Which occupied and virtual blocks of T1 and T2 matter: 10 electrons in 7 orbitals of nitrosyl fluoride with its N–F bond stretched to 3.00 Å

Nitrosyl fluoride (FNO, SMILES O=NF), with its N–F bond stretched from 1.49 to 3.00 Å. It lies in the xy plane. Bond lengths in Å: O–N 1.14. We keep 10 electrons in 7 localized RHF/cc-pVDZ orbitals, and freeze the other 14. Filled in the mean field: 1 = s(F), 2 = σ(N–F), 3 = πz(O–N), 4 = p(F), 5 = pz(F). Empty: 6 = πz*(O–N), 7 = σ*(O–N–F).

H = Σ h_pq E_pq + ½ Σ (pq|rs)(E_pq E_rs − δ_qr E_ps), where E_pq = a_p†a_q + b_p†b_q, and a and b annihilate up and down electrons. Our bounds are for this finite model, defined by these rounded integrals, with h_pq = h_qp, (pq|rs) = (qp|rs) = (rs|pq) and all others zero. All energies are in millihartree.
h11 = −6881, h22 = −5365, h33 = −2844, h44 = −5987, h55 = −5986, h66 = −2481, h77 = −3139, h12 = −57, h14 = 5, h17 = 23, h24 = 2, h27 = 1217, h35 = 4, h36 = 44, h47 = 3, h56 = −59
(11|11) = 895, (11|22) = 728, (11|33) = 155, (11|44) = 854, (11|55) = 854, (11|66) = 164, (11|77) = 279, (22|22) = 656, (22|33) = 211, (22|44) = 678, (22|55) = 678, (22|66) = 229, (22|77) = 324, (33|33) = 636, (33|44) = 155, (33|55) = 155, (33|66) = 584, (33|77) = 484, (44|44) = 879, (44|55) = 792, (44|66) = 164, (44|77) = 269, (55|55) = 879, (55|66) = 164, (55|77) = 269, (66|66) = 629, (66|77) = 520, (77|77) = 528
(12|12) = 140, (14|14) = 172, (15|15) = 172, (17|17) = 28, (23|23) = 2, (24|24) = 35, (25|25) = 35, (26|26) = 4, (27|27) = 143, (36|36) = 180, (37|37) = 14, (45|45) = 43, (47|47) = 7, (57|57) = 7, (67|67) = 22
(11|12) = −10, (11|17) = 4, (11|27) = −243, (11|35) = −1, (11|36) = −13, (11|47) = −1, (11|56) = 12, (22|12) = 10, (22|17) = −5, (22|27) = −180, (22|36) = −23, (22|56) = 8, (33|12) = 13, (33|14) = −3, (33|17) = −7, (33|24) = −1, (33|27) = 123, (33|35) = −1, (33|36) = 75, (33|56) = −6, (44|17) = −1, (44|27) = −221, (44|35) = −1, (44|36) = −12, (44|47) = −1, (44|56) = 11, (55|17) = −1, (55|27) = −221, (55|35) = −1, (55|36) = −12, (55|47) = −1, (55|56) = 12, (66|12) = 14, (66|14) = −1, (66|17) = −8, (66|27) = 139, (66|35) = 1, (66|36) = −36, (66|56) = −6, (77|12) = 14, (77|14) = −1, (77|17) = −8, (77|27) = 93, (77|36) = −34, (77|56) = −3
(12|17) = −62, (12|27) = 4, (12|36) = −2, (14|24) = 3, (14|36) = −2, (14|47) = −2, (15|16) = 3, (15|25) = 3, (15|57) = −2, (17|27) = −2, (17|36) = 2, (23|26) = −2, (23|37) = 5, (23|67) = −3, (24|36) = −1, (24|47) = −16, (25|57) = −16, (25|67) = −1, (26|37) = −3, (26|67) = 9, (27|35) = 1, (27|36) = −16, (27|56) = −6, (35|36) = −2, (37|67) = −5, (45|46) = 1

We want the energy E of the lowest singlet to within 0.05, using only some blocks of the three-index conditions. A block takes each factor from one class of the mean field's orbitals: occupied (o), {1,2,3,4,5}; virtual (v), {6,7}. The variational 2-RDM (two-electron reduced density matrix) lower bound, or bootstrap, is a semidefinite program. Its unknowns are the one- and two-body moments (expectation values), and it minimizes ⟨H⟩ under conditions that the true state meets. The moments that it finds, the minimizer, need not be those of any state. They can be taken real, and averaged over spin rotations and the changes of orbitals' signs that leave H unchanged. We start with the sum rules ⟨N⟩ = 10, ⟨E_pq N⟩ = 10⟨E_pq⟩ and ⟨S²⟩ = 0, and with ⟨O†O⟩ ≥ 0 for every O that removes two electrons (the P condition), adds two (Q) or moves one (G). At each step we try further conditions, shortlist them, and from that list keep the cheapest that meets the target, or else the cheapest that gains at least two thirds as much as the best. A new block can be a matrix of its own, or share one with other blocks, which adds the entries between them. If it joins the last matrix that we kept, we count only the rise in cost.

For orbital 1, say, α1 = a1†a1, β1 = b1†b1, α1′ = 1 − α1, n1 = E11, m1 = 2 − n1, S1 is its spin, and z1 and d1 project on zero and double occupation. A configuration lists the number of electrons in each orbital. The upper bound comes from a trial state, here the lowest singlet eigenvector, at −30460.284. Its main configurations, with their weights rounded down, are 2222200 46.1%, 2122201 30.5%, 2022202 17.5%, 2202220 1.6%, 2221201 1.5%, 2102221 1.1%. Numbers are computed in floating point unless they are called proved. Proved bounds are rounded outwards. Unproved energies and gains can be off by 1 in their last digit, as we round them so that they add up. Working uses the printed numbers, an expectation value given without working uses the unrounded moments, and a 0 may be a small number rounded.

Step 1. P, Q and G give −30461.600, which leaves a gap of 1.316. We show a few of the moments, rounded, in units of 10⁻⁴. We mostly pick ones that differ a lot from the trial state's, or that a test below depends on.
moment | meaning | trial state | minimizer
z3 | πz(O–N) empty | 355 | 371
m2m3 | holes in σ(N–F) times holes in πz(O–N) | 509 | 955
m2n6 | holes in σ(N–F) times electrons in πz*(O–N) | 520 | 971
m3n7 | holes in πz(O–N) times electrons in σ*(O–N–F) | 524 | 964
S3·S7 | spin correlation of πz(O–N) and σ*(O–N–F) | −8 | −55
S6·S7 | spin correlation of πz*(O–N) and σ*(O–N–F) | −1 | 62
E72 | an electron from σ(N–F) to σ*(O–N–F) | 2037 | 1965
Against the trial state, the minimizer changes the terms of H that move no electrons by +3.96. Among the others, it saves most on moving an electron from σ(N–F) to σ*(O–N–F) (−4.05), then two electrons from σ(N–F) and πz(O–N) to πz*(O–N) and σ*(O–N–F) (−1.54).
With K = n6 + n7 electrons excited, ⟨K(K − 1)⟩/⟨K⟩ would be 1 for double excitations alone. It is 0.70 in the trial state and 0.81 in the minimizer, whose excitations come in larger bunches.

To find the numbered tests, we scan thousands of simple three-index inequalities at the minimizer, and pick a few that it breaks, favouring short ones with a large estimated gain.

Erdahl's T2 condition is ⟨O†O + OO†⟩ ≥ 0 for any sum O of products of a creator followed by two annihilators. The three-body terms cancel.
(1) This tests a diagonal element of T2 on πz(O–N) and σ*(O–N–F), with u = b3†a3a7, writing (u,v) for ⟨u†v + vu†⟩.
(u,u) = ⟨α3β3′α7 + α3′β3α7′⟩ = ⟨½ m3 − z3 + ⅔ S3·S7⟩ = ½(759) − 371 + ⅔(−55) ≈ −28.2, which is impossible. The trial state gives 3.

T1 is like T2, but for products of three annihilators.
(2) This tests the spins and occupations of πz(O–N), πz*(O–N) and σ*(O–N–F) with the T1 operators u = a3b6a7 and v = a3a6b7.
(u,u) = ⟨α3β6α7 + α3′β6′α7′⟩ = ⟨½ m3 − ¼ m3n6 − ¼ m3n7 + ¼ n6n7 − ⅓ S3·S6 + ⅓ S3·S7 − ⅓ S6·S7⟩ = ½(759) − ¼(1509) − ¼(964) + ¼(978) − ⅓(−7) + ⅓(−55) − ⅓(62) ≈ −31, which is already impossible
(v,v) = ⟨α3α6β7 + α3′α6′β7′⟩ = ⟨½ m3 − ¼ m3n6 − ¼ m3n7 + ¼ n6n7 + ⅓ S3·S6 − ⅓ S3·S7 − ⅓ S6·S7⟩ = ½(759) − ¼(1509) − ¼(964) + ¼(978) + ⅓(−7) − ⅓(−55) − ⅓(62) ≈ 1.1
(u,v) = ⟨−a6†b7†b6a7⟩ = ⟨⅔ S6·S7⟩ = ⅔(62) ≈ 41
For O = 2u − v, (O,O) = 4(−31) + 1.1 − 4(41) ≈ −287, which is impossible. The trial state gives 34.

A condition's cost is its number of Lagrange multipliers: one for an equation or inequality, and r(r + 1)/2 for each spin block with r rows, which makes 3724 for P, Q and G. Its least eigenvalue is that of its matrix at the current minimizer, in the moments' units, with a row for each distinct product of operators. Its gain is the rise in the bound when we add it and solve again.
condition | cost | least eigenvalue | gain
T1 on ooo | 875 | 4753 | 0.000
T1 on oov | 1485 | −68 | 0.144
T1 on ovv | 225 | −78 | 0.204
T1 on vvv | 3 | 4848 | 0.000
T2 on o†oo | 9150 | −63 | 0.079
T2 on o†ov | 6325 | −65 | 0.441
T2 on o†vv | 225 | 4751 | 0.000
T2 on v†oo | 1485 | 4737 | 0.000
T2 on v†ov | 1030 | −72 | 0.146
T2 on v†vv | 39 | −61 | 0.070
We keep T2 on o†ov, and the gap falls to 0.875.

Step 2.
moment | meaning | trial state | minimizer
m2m3 | holes in σ(N–F) times holes in πz(O–N) | 509 | 1129
m2n6 | holes in σ(N–F) times electrons in πz*(O–N) | 520 | 1143
E72 | an electron from σ(N–F) to σ*(O–N–F) | 2037 | 1966
E72n6 | an electron from σ(N–F) to σ*(O–N–F), times electrons in πz*(O–N) | 125 | −519
E72E63 | electrons from σ(N–F) to σ*(O–N–F) and from πz(O–N) to πz*(O–N) | 33 | 324
⟨K(K − 1)⟩/⟨K⟩ is 0.86, against 0.70 in the trial state.

(3) This tests the amplitude for moving a pair from σ(N–F) to σ*(O–N–F) with the T1 operators u = a2b2a6, v = a6a7b7 and w = a2a6b7.
(u,u) = ⟨α2β2α6 + α2′β2′α6′⟩ = ⟨½ n6 + z2 − ½ m2n6⟩ = 1637
(v,v) = ⟨α6α7β7 + α6′α7′β7′⟩ = ⟨1 − ½ n6 − n7 + d7 + ½ n6n7⟩ = 4914
(w,w) = ⟨α2α6β7 + α2′α6′β7′⟩ = ⟨½ m2 − ¼ m2n6 − ¼ m2n7 + ¼ n6n7 + ⅓ S2·S6 − ⅓ S2·S7 − ⅓ S6·S7⟩ = 1615
(u,v) = ⟨a7†b7†b2a2⟩ = ⟨½ E72²⟩ = −2915
(u,w) = ⟨b7†b2α2′ − b7†b2α6⟩ = ⟨½ E72m2 − ⅓ E72n6 − ⅙ E62E76⟩ = −1582
(v,w) = ⟨a7†a2 − a7†a2α6 − a7†a2β7⟩ = ⟨½ E72 − ½ E72n7 − ⅙ E72n6 + ⅙ E62E76⟩ = 2860
For O = 3u + 3v − 2w, (O,O) = 9(1637) + 9(4914) + 4(1615) + 18(−2915) − 12(−1582) − 12(2860) = −2387, which is impossible. The trial state gives 1036.

From here on we list a block on its own only if its least eigenvalue is negative, and among the six lowest for single blocks. We try only a few shared matrices: up to five that add a block to the last matrix that we kept and, from step 3, up to two that pair new blocks of the other type, T1 or T2. Where there are more to choose from, we compare their least eigenvalues, and favour low ones. We solve with 14 conditions, and list 9.
condition | cost | least eigenvalue | gain
T1 on oov | 1485 | −0.20 | 0.001
T1 on ovv | 225 | −20 | 0.040
T2 on v†ov | 1030 | −17 | 0.026
T2 on v†vv | 39 | −9.6 | 0.004
T2 on o†ov and o†oo in one matrix | 24150 | −11 | 0.155
T2 on o†ov and o†vv in one matrix | 2475 | −47 | 0.153
T2 on o†ov and v†oo in one matrix | 7485 | −72 | 0.187
T2 on o†ov and v†ov in one matrix | 6030 | −21 | 0.175
T2 on o†ov and v†vv in one matrix | 939 | −32 | 0.042
The last addition has cut the gain of T1 on oov from 0.144 to 0.001. We keep T2 on o†ov and o†vv in one matrix, and the gap falls to 0.722.

Step 3.
moment | meaning | trial state | minimizer
z3 | πz(O–N) empty | 355 | 357
m2m3 | holes in σ(N–F) times holes in πz(O–N) | 509 | 1150
m2n6 | holes in σ(N–F) times electrons in πz*(O–N) | 520 | 1176
E72 | an electron from σ(N–F) to σ*(O–N–F) | 2037 | 1894
E72m3 | an electron from σ(N–F) to σ*(O–N–F), times holes in πz(O–N) | 138 | −479
⟨K(K − 1)⟩/⟨K⟩ is 0.86, against 0.70 in the trial state.

(4) This tests the amplitude for moving an electron from σ(N–F) to σ*(O–N–F) with the T2 operators u = b3†a2a3 and v = b3†a3a7.
(u,u) = ⟨α2α3β3′ + α2′α3′β3⟩ = ⟨½ m3 − z3 + ⅔ S2·S3⟩ = ½(735) − 357 + ⅔(−1) ≈ 9.8
(v,v) = ⟨α3β3′α7 + α3′β3α7′⟩ = ⟨½ m3 − z3 + ⅔ S3·S7⟩ = ½(735) − 357 + ⅔(−10) ≈ 3.8
(u,v) = ⟨a7†a2α3′ − a7†a2β3′⟩ = ⟨−⅙ E72m3 + ⅓ E73E32⟩ = −⅙(−479) + ⅓(−203) ≈ 12.2
For O = u − v, (O,O) = 9.8 + 3.8 − 2(12.2) = −10.8, which is impossible. The trial state gives 2.4.

(5) This tests the amplitude for moving a pair from σ(N–F) to σ*(O–N–F) with the T2 operators u = E32a2 and v = E37a7.
(u,u) = ⟨½ m3 + z2 − ½ m2m3⟩ = ½(735) + 1799 − ½(1150) = 1591.5
(v,v) = ⟨1 − ½ m3 − n7 + d7 + ½ m3n7⟩ = 10000 − ½(735) − 7140 + 1859 + ½(1167) = 4935
(u,v) = ⟨½ E72²⟩ = ½(−5757) = −2878.5
For O = 5u + 3v, (O,O) = 25(1591.5) + 9(4935) + 30(−2878.5) = −2152.5, which is impossible. The trial state gives 2018.

We solve with 14 conditions, and list 9.
condition | cost | least eigenvalue | gain
T1 on ovv | 225 | −33 | 0.035
T2 on v†ov | 1030 | −16 | 0.007
T2 on v†vv | 39 | −12 | 0.001
T2 on o†ov, o†vv and o†oo in one matrix | 26900 | −87 | 0.240
T2 on o†ov, o†vv and v†oo in one matrix | 8585 | −71 | 0.147
T2 on o†ov, o†vv and v†ov in one matrix | 6930 | −81 | 0.265
T2 on o†ov, o†vv and v†vv in one matrix | 1109 | −45 | 0.055
T1 on oov and ovv in one matrix | 2810 | −45 | 0.150
T1 on ovv and vvv in one matrix | 268 | −45 | 0.116
We keep T2 on o†ov, o†vv and v†ov in one matrix, and the gap falls to 0.457.

Step 4.
moment | meaning | trial state | minimizer
m5 | holes in pz(F) | 14 | 97
m3n6 | holes in πz(O–N) times electrons in πz*(O–N) | 1435 | 1447
S5·S7 | spin correlation of pz(F) and σ*(O–N–F) | 0 | −35
E72 | an electron from σ(N–F) to σ*(O–N–F) | 2037 | 1953
E72E63 | electrons from σ(N–F) to σ*(O–N–F) and from πz(O–N) to πz*(O–N) | 33 | 293
Against the trial state, the minimizer changes the terms of H that move no electrons by +0.80. Among the others, it saves most on moving an electron from σ(N–F) to σ*(O–N–F) (−2.09), then two electrons from σ(N–F) and πz(O–N) to πz*(O–N) and σ*(O–N–F) (−0.77).

(6) This tests a diagonal element of T1 on πz(O–N) and πz*(O–N), with u = a3a6b6.
(u,u) = ⟨α3α6β6 + α3′α6′β6′⟩ = ⟨½ m3 + d6 − ½ m3n6⟩ = ½(732) + 355 − ½(1447) = −2.5, which is impossible. The trial state gives 0.2.

We solve with 12 conditions, and list 6.
condition | cost | least eigenvalue | gain
T1 on ovv | 225 | −2.9 | 0.004
T2 on o†ov, o†vv, v†ov and o†oo in one matrix | 32900 | −6.8 | 0.202
T2 on o†ov, o†vv, v†ov and v†oo in one matrix | 10985 | −30 | 0.282
T2 on o†ov, o†vv, v†ov and v†vv in one matrix | 1469 | −2.6 | 0.014
T1 on ovv and vvv in one matrix | 268 | −15 | 0.029
T1 on ooo and ovv in one matrix | 1950 | −3.0 | 0.006
We keep T2 on o†ov, o†vv, v†ov and v†oo in one matrix, and the gap falls to 0.175.

Step 5. The unit is now 10⁻⁵.
moment | meaning | trial state | minimizer
m5 | holes in pz(F) | 144 | 294
S4·S7 | spin correlation of p(F) and σ*(O–N–F) | −1215 | −1329
S5·S6 | spin correlation of pz(F) and πz*(O–N) | −107 | −183
E72 | an electron from σ(N–F) to σ*(O–N–F) | 20365 | 20186
E72E63 | electrons from σ(N–F) to σ*(O–N–F) and from πz(O–N) to πz*(O–N) | 331 | 1795

We solve with 10 conditions, and list 4.
condition | cost | least eigenvalue | gain
T2 on o†ov, o†vv, v†ov, v†oo and o†oo in one matrix | 40150 | −49 | 0.102
T2 on o†ov, o†vv, v†ov, v†oo and v†vv in one matrix | 1909 | −17 | 0.031
T1 on oov and ovv in one matrix | 2810 | −14 | 0.003
T1 on ooo and ovv in one matrix | 1950 | 2.2 | 0.000
We keep T2 on o†ov, o†vv, v†ov, v†oo and o†oo in one matrix, and the gap falls to 0.073.

Step 6.
moment | meaning | trial state | minimizer
m5 | holes in pz(F) | 144 | 205
S5·S6 | spin correlation of pz(F) and πz*(O–N) | −107 | −125
S5·S7 | spin correlation of pz(F) and σ*(O–N–F) | 0 | −23
E72 | an electron from σ(N–F) to σ*(O–N–F) | 20365 | 20286
E72E63 | electrons from σ(N–F) to σ*(O–N–F) and from πz(O–N) to πz*(O–N) | 331 | 1395

We solve with 8 conditions, and list 3.
condition | cost | least eigenvalue | gain
T2 on o†ov, o†vv, v†ov, v†oo, o†oo and v†vv in one matrix | 3009 | −1.2 | 0.007
T1 on oov and ovv in one matrix | 2810 | −3.0 | 0.001
T1 on ooo and ovv in one matrix | 1950 | 4.7 | 0.000
We keep T2 on o†ov, o†vv, v†ov, v†oo, o†oo and v†vv in one matrix, and the gap falls to 0.066.

In one more step we solve with 6 conditions, but find none that narrows the gap, so we stop.

T2′ extends T2 by letting each of its two squares add its own single annihilators, on any of the same orbitals, to O.
These six additions cost 69874, and fall short of the target. For comparison, P, Q and G would leave 0.356 with all of T1 at a cost of 6958, or 0.066 with all of T2′ at a cost of 74781.

For the conditions that we kept, the Lagrange multipliers write H as a constant plus terms with nonnegative expectation values (a sum-of-squares certificate, too long to print). Rounding them and the trial state, checking in exact arithmetic and rounding the result outwards proves −30460.350 ≤ E ≤ −30460.284.
Evaluating the certificate in the trial state shows where the remaining gap is, rounded so as to add up: 0.002 in P, 0.004 in Q, 0.001 in G and 0.059 in T2 on o†ov, o†vv, v†ov, v†oo, o†oo and v†vv in one matrix.